Ising chain, with J₁, J₃, K, L and h

An infinite chain has spins σ = ±1. The energy is the sum over i of w = J₁σᵢ₋₁σᵢ + J₃σᵢ₋₃σᵢ + Kσᵢ₋₃σᵢ₋₂σᵢ₋₁σᵢ + Lσᵢ₋₄σᵢ₋₂σᵢ − hσᵢ. Bound the least energy per site, E₀, over all sequences, for (J₁, J₃, K, L, h) = (2, 1, 2, 1, 1) and (8, 2, 7, 2, 1).

A sequence is a walk v → v′ on 16 states, the last four symbols, and w(x) is the cost of appending x. For any function u, u(v′) − u(v) telescopes, so E₀ ≥ min [w + u(v′) − u(v)] over all steps. Any cycle's mean cost is an upper bound, and the best u reaches the minimum mean cycle.

For (2, 1, 2, 1, 1), no step is cheaper than appending + to +−−−, so E₀ ≥ −2 − 1 − 2 − 1 − 1 = −7. Let fₖ(v) = min [w + fₖ₋₁(v′)], with f₀ = 0, be the least cost of k steps from v.

v | w(+) | w(−) | f₁ | f₂ | f₃ | f₄ | f₅
++++ | 5 | −5 | −5 | −8 | −9 | −10 | −13
+++− | −3 | 3 | −3 | −4 | −5 | −8 | −11
++−+ | −1 | 1 | −1 | −2 | −5 | −8 | −9
++−− | −1 | 1 | −1 | −6 | −9 | −12 | −13
+−++ | −1 | 1 | −1 | −4 | −7 | −8 | −9
+−+− | −1 | 1 | −1 | −2 | −7 | −10 | −13
+−−+ | 1 | −1 | −1 | −4 | −5 | −8 | −9
+−−− | −7 | 7 | −7 | −10 | −13 | −14 | −15
−+++ | 3 | −3 | −3 | −6 | −7 | −8 | −11
−++− | −5 | 5 | −5 | −6 | −7 | −10 | −13
−+−+ | 1 | −1 | −1 | −2 | −3 | −8 | −11
−+−− | 1 | −1 | −1 | −8 | −11 | −14 | −15
−−++ | −3 | 3 | −3 | −6 | −9 | −10 | −11
−−+− | −3 | 3 | −3 | −4 | −5 | −8 | −11
−−−+ | 3 | −3 | −3 | −6 | −7 | −8 | −11
−−−− | −5 | 5 | −5 | −8 | −11 | −12 | −13

Cutting the walk into free pieces of k steps gives E₀ ≥ min fₖ/k = −7, −5, −13/3, −7/2, −3. Karp's algorithm finds the cycle (+−+−−−), which gives E₀ ≤ −7/3, leaving gaps of 64%, 36%, 27%, 16%, 9.1%. Gaps are relative to the full range of the energy per site, from the minimum to the maximum mean cycle, 22/3. Take u = min [fₖ + (7/3)k] over k = 0 to 5. Then no excess Δ = w + u(v′) − u(v) + 7/3 is negative:

v | u | Δ(+) | Δ(−)
++++ | −10/3 | 22/3 | 0
+++− | −2/3 | 0 | 10/3
++−+ | 0 | 4/3 | 2
++−− | −8/3 | 4 | 0
+−++ | 0 | 0 | 2/3
+−+− | −4/3 | 8/3 | 0
+−−+ | 0 | 4/3 | 2/3
+−−− | −6 | 0 | 34/3
−+++ | −4/3 | 10/3 | 0
−++− | −8/3 | 0 | 22/3
−+−+ | 0 | 10/3 | 0
−+−− | −14/3 | 8 | 0
−−++ | −2 | 0 | 14/3
−−+− | −2/3 | 0 | 4/3
−−−+ | −4/3 | 14/3 | 0
−−−− | −4 | 0 | 22/3

Δ vanishes along +−−− → −−−+ → −−+− → −+−+ → +−+− → −+−− → +−−−, which repeats (+−+−−−), so E₀ = (h − J₁ − J₃ − K − 3L)/3 = −7/3. No other cycle ties. A cheapest fault, …(+−+−−−) +−−− (+−+−−−)…, pays 4/3 on −−+− → −+−−. Now vary h ≥ 0 alone. As E₀ is concave, certificates at the crossings and limits (not shown) prove the whole table.

a ground state | E₀ | range
(+−+−−−) | (h − 8)/3 | 0 ≤ h ≤ 7/5
(+++−) | (−3 − h)/2 | 7/5 ≤ h ≤ 7
(++++−) | (−4 − 3h)/5 | 7 ≤ h ≤ 17
(+) | 6 − h | h ≥ 17

For (8, 2, 7, 2, 1), no step is cheaper than appending + to +−−−, so E₀ ≥ −8 − 2 − 7 − 2 − 1 = −20.

v | w(+) | w(−) | f₁ | f₂ | f₃ | f₄ | f₅
++++ | 18 | −18 | −18 | −30 | −30 | −32 | −46
+++− | −12 | 12 | −12 | −12 | −14 | −28 | −38
++−+ | 0 | 0 | 0 | −2 | −16 | −26 | −34
++−− | −2 | 2 | −2 | −18 | −32 | −38 | −42
+−++ | 0 | 0 | 0 | −16 | −26 | −26 | −32
+−+− | −2 | 2 | −2 | −6 | −20 | −34 | −40
+−−+ | 10 | −10 | −10 | −16 | −20 | −26 | −40
+−−− | −20 | 20 | −20 | −34 | −40 | −44 | −50
−+++ | 14 | −14 | −14 | −26 | −26 | −28 | −42
−++− | −16 | 16 | −16 | −16 | −18 | −32 | −42
−+−+ | 4 | −4 | −4 | −6 | −12 | −24 | −38
−+−− | 2 | −2 | −2 | −22 | −36 | −42 | −46
−−++ | −4 | 4 | −4 | −18 | −30 | −30 | −32
−−+− | −6 | 6 | −6 | −10 | −16 | −30 | −36
−−−+ | 14 | −14 | −14 | −20 | −24 | −30 | −44
−−−− | −16 | 16 | −16 | −30 | −36 | −40 | −46

So E₀ ≥ min fₖ/k = −20, −17, −40/3, −11, −10. Karp's algorithm finds the cycle (+−−−), which gives E₀ ≤ −15/2, leaving gaps of 49%, 37%, 23%, 14%, 9.8%. Gaps are relative to the full range, 51/2. Take u = min [fₖ + (15/2)k] over k = 0 to 5. Then no excess Δ = w + u(v′) − u(v) + 15/2 is negative:

v | u | Δ(+) | Δ(−)
++++ | −15 | 51/2 | 0
+++− | −9/2 | 0 | 29/2
++−+ | 0 | 4 | 7/2
++−− | −19/2 | 25/2 | 0
+−++ | −7/2 | 0 | 5/2
+−+− | −4 | 9 | 0
+−−+ | −5/2 | 25/2 | 0
+−−− | −19 | 0 | 63/2
−+++ | −11 | 35/2 | 0
−++− | −17/2 | 0 | 45/2
−+−+ | −1/2 | 17/2 | 0
−+−− | −27/2 | 41/2 | 0
−−++ | −15/2 | 0 | 21/2
−−+− | 0 | 1 | 0
−−−+ | −13/2 | 41/2 | 0
−−−− | −15 | 0 | 47/2

Δ vanishes along +−−− → −−−+ → −−+− → −+−− → +−−−, which repeats (+−−−), so E₀ = (h − 2K − L)/2 = −15/2. No other cycle ties. A cheapest fault, …(+−−−) +−+−−− (+−−−)…, pays 1 on −−+− → −+−+. Now vary h ≥ 0 alone.

a ground state | E₀ | range
(+−−−) | (h − 16)/2 | 0 ≤ h ≤ 2
(+++−) | (−12 − h)/2 | 2 ≤ h ≤ 34
(++++−) | (−13 − 3h)/5 | 34 ≤ h ≤ 54
(+) | 19 − h | h ≥ 54